Bounds from closed walks for the Hubbard model on the NbO net at n = 1

Spin-½ electrons move on an infinite three-dimensional lattice with sites A, B and C in each cell. Each cell's bonds, with the far end's cell offset in brackets, are B–A(1,0,0), C–A(1,0,0), A–B(0,1,0), C–B(0,1,0), A–C(0,0,1), B–C(0,0,1). Each site has four bonds.

  H = −Σ_bonds t T_ij + Σ_sites U d_i,

with T_ij = Σ_σ (c†_iσ c_jσ + h.c.), n_i = n_i↑ + n_i↓ and d_i = n_i↑ n_i↓. Here t = 1 and U = 4. There is n = 1 electron per site, and e is the ground-state energy per site. What do closed walks prove about e and ⟨d⟩?

Bounds are rounded outwards (lower ones down, upper ones up). Gaps come from the printed bounds.

The Langer–Mattis bound. The lattice is bipartite, so averaging over particle–hole conjugation makes every ⟨n_iσ⟩ = ½. Then b_iσ = (2n_i,−σ − 1)c_iσ has {b, b†} = 1 and ⟨{c, b†}⟩ = 0, so c and b obey Pauli's principle as two orbitals would. Since d = (c†b + b†c)/4 + n_σ/2, H is quadratic in them apart from U/4 per site, and a level ε of the hopping matrix gives the block [[ε, 0.5], [0.5, 0]] for each spin. Filling the negative levels gives
  e ≥ 1 − avg √(ε² + 1),
where avg is the mean over that matrix's spectrum. The Fermi sea in a staggered magnetic field ±Δ has ⟨d_i⟩ = ¼ − m_i², m_i being its staggered shift of ⟨n_i↑⟩. With |U|m² ≥ 2Δm − Δ²/|U|,
  e ≤ 1 + Δ²/4 − avg √(ε² + Δ²).

At wave vector k the levels solve ε³ − (6 + 2 cos(k₁ + k₂) + 2 cos(k₁ + k₃) + 2 cos(k₂ + k₃))ε + 4 cos k₁ + 4 cos k₂ + 4 cos k₃ + 4 cos(k₁ + k₂ + k₃) = 0. Let w count the walks of j steps to each site. Then Σw², averaged over the start, is M_2j = avg ε^2j.
  From A (and likewise B and C), by j:
    1: 1 on B(−1,0,0), C(−1,0,0), C(0,0,1), B(0,1,0). Σw² = 4.
    2: 4 on A; 1 on A(−1,−1,0), C(−1,−1,0), A(−1,0,−1), B(−1,0,−1), C(−1,0,1), B(−1,1,0), B, C, B(0,1,1), C(0,1,1), A(1,0,1), A(1,1,0). Σw² = 28.
    3: 7 on 4 sites; 2 on 8 sites; 1 on 20 sites. Σw² = 248.
    4: 28 on A; 12 on 8 sites; 10 on 4 sites; 4 on A(0,−1,−1), A(0,1,1); 3 on 16 sites; 2 on 4 sites; 1 on 28 sites. Σw² = 2556.
    5: 62 on 4 sites; 30 on 8 sites; 18 on 16 sites; 13 on 4 sites; 4 on 32 sites; 2 on 24 sites; 1 on 20 sites. Σw² = 29064.
    6: 248 on A; 140 on 8 sites; 111 on 4 sites; 72 on A(0,−1,−1), A(0,1,1); 56 on 16 sites; 40 on 4 sites; 28 on 8 sites; 23 on 16 sites; 16 on 4 sites; 8 on 8 sites; 6 on 32 sites; 5 on 16 sites; 4 on A(0,−2,−2), A(0,2,2); 3 on 8 sites; 2 on 16 sites; 1 on 28 sites. Σw² = 352552.
So M_2 = 4, M_4 = 28, M_6 = 248, M_8 = 2556, M_10 = 29064 and M_12 = 352552.

In x = ε², the square root has negative even derivatives and positive odd ones. So Gauss's quadrature overestimates its mean, and Radau's, with an extra node at x = 0, underestimates it.
  One Gauss node, at M_2: e ≥ 1 − √(4 + 1) ≥ −1.2361.
  One Radau node, at M_4/M_2 = 7 with weight M_2²/M_4 = 4/7, and Δ = 1.4: 1 + 0.49 − (3/7) × 1.4 − (4/7)√(7 + 1.96) gives e ≤ −0.8204.
More nodes are zeros of the orthogonal polynomials P_(j+1) = εP_j − a_j P_(j−1), with a_j = 4, 3, 13/3, 173/39, 7383/2249, ≈4.5949. Numbers marked ≈ are rounded from exact fractions, which the later steps use. Each sum is of weight × square root, and its bound is certified from unrounded values.
  Gauss, to M_6: 3x² − 34x + 52 = 0 at 1.82248 and 9.51085; 0.71678 × 1.68002 + 0.28322 × 3.24204 ≈ 2.12242, so e ≥ −1.1225.
  Radau, to M_8, Δ = 1.27: 13x² − 205x + 629 = 0 at 4.17213 and 11.59710; 0.27504 × 1.27000 + 0.59360 × 2.40521 + 0.13136 × 3.63456 ≈ 2.25447, so e ≤ −0.8512.
  Gauss, to M_10: 173x³ − 3296x² + 14807x − 9844 = 0 at 0.801954, 5.616135 and 12.633934; 0.455636 × 1.342369 + 0.462091 × 2.572185 + 0.082273 × 3.692416 ≈ 2.104001, so e ≥ −1.1041.
  Radau, to M_12, Δ = 1.24: 2461x³ − 58195x² + 388954x − 687167 = 0 at 2.80265, 7.42335 and 13.42089; 0.21899 × 1.24000 + 0.45723 × 2.08333 + 0.27125 × 2.99348 + 0.05253 × 3.86762 ≈ 2.23926, so e ≤ −0.8548.
Walks of 16 steps give −1.1004 ≤ e ≤ −0.8555, and of 24 steps give −1.0995 ≤ e ≤ −0.8557, and of 32 steps give −1.0994 ≤ e ≤ −0.8557, in <0.1 s. By Radau's rule the lower formula is at most −1.0993.

Anderson's bound instead spreads one cell of H − μN over equivalent terms of an operator h on the sites A000 B000 A001 C001 B011 A101, numbered from 1, and takes its lowest level over all particle numbers. Sites are named by position, so B100 is site B of cell (1,0,0). The best weights, at μ = 2, round to
  h = −4.5(T_14 + T_24 + T_46)/3 − 1.5 T_45 + 12 d_4 − 6 n_4.
With 0, 1, 2, … electrons the lowest levels are about 0.00, −7.24, −9.708, −9.708, −9.708, −9.708, −9.708, −9.708, −9.708, −9.708, −9.708, −7.24, 0.00. The proved minimum gives e ≥ [−9.7083 + 2 × 3]/3 = −1.2361.
Below, U varies, and the best bounds' gap is relative to |upper bound|.
U | Langer–Mattis | cluster | upper bound | gap
1 | −1.5385 | −1.7656 | −1.4933 | 3.0%
2 | −1.3644 | −1.5616 | −1.2535 | 8.8%
4 | −1.0994 | −1.2361 | −0.8557 | 28%
8 | −0.7667 | −0.8103 | −0.4784 | 60%
16 | −0.4564 | −0.4061 | −0.2470 | 64%
The cluster is better at U = 16. At large U the two formulas tend to −8/|U| and −4/|U|.

Thus, at U = 4, −1.0994 ≤ e ≤ −0.8557. The lower bound comes from walks of 32 steps, by a separate certificate that is not shown. Since e is concave in U with slope ⟨d⟩, the chord to U = 16 gives ⟨d⟩ ≥ (−0.4061 + 0.8557)/12 ≥ 0.037, and that to U = 0 gives ⟨d⟩ ≤ (−0.8557 + 1.7585)/4 ≤ 0.226. The bound −1.7585 at U = 0 is from the same Gauss rule. Uncertified, the lower formula's slope is 0.111.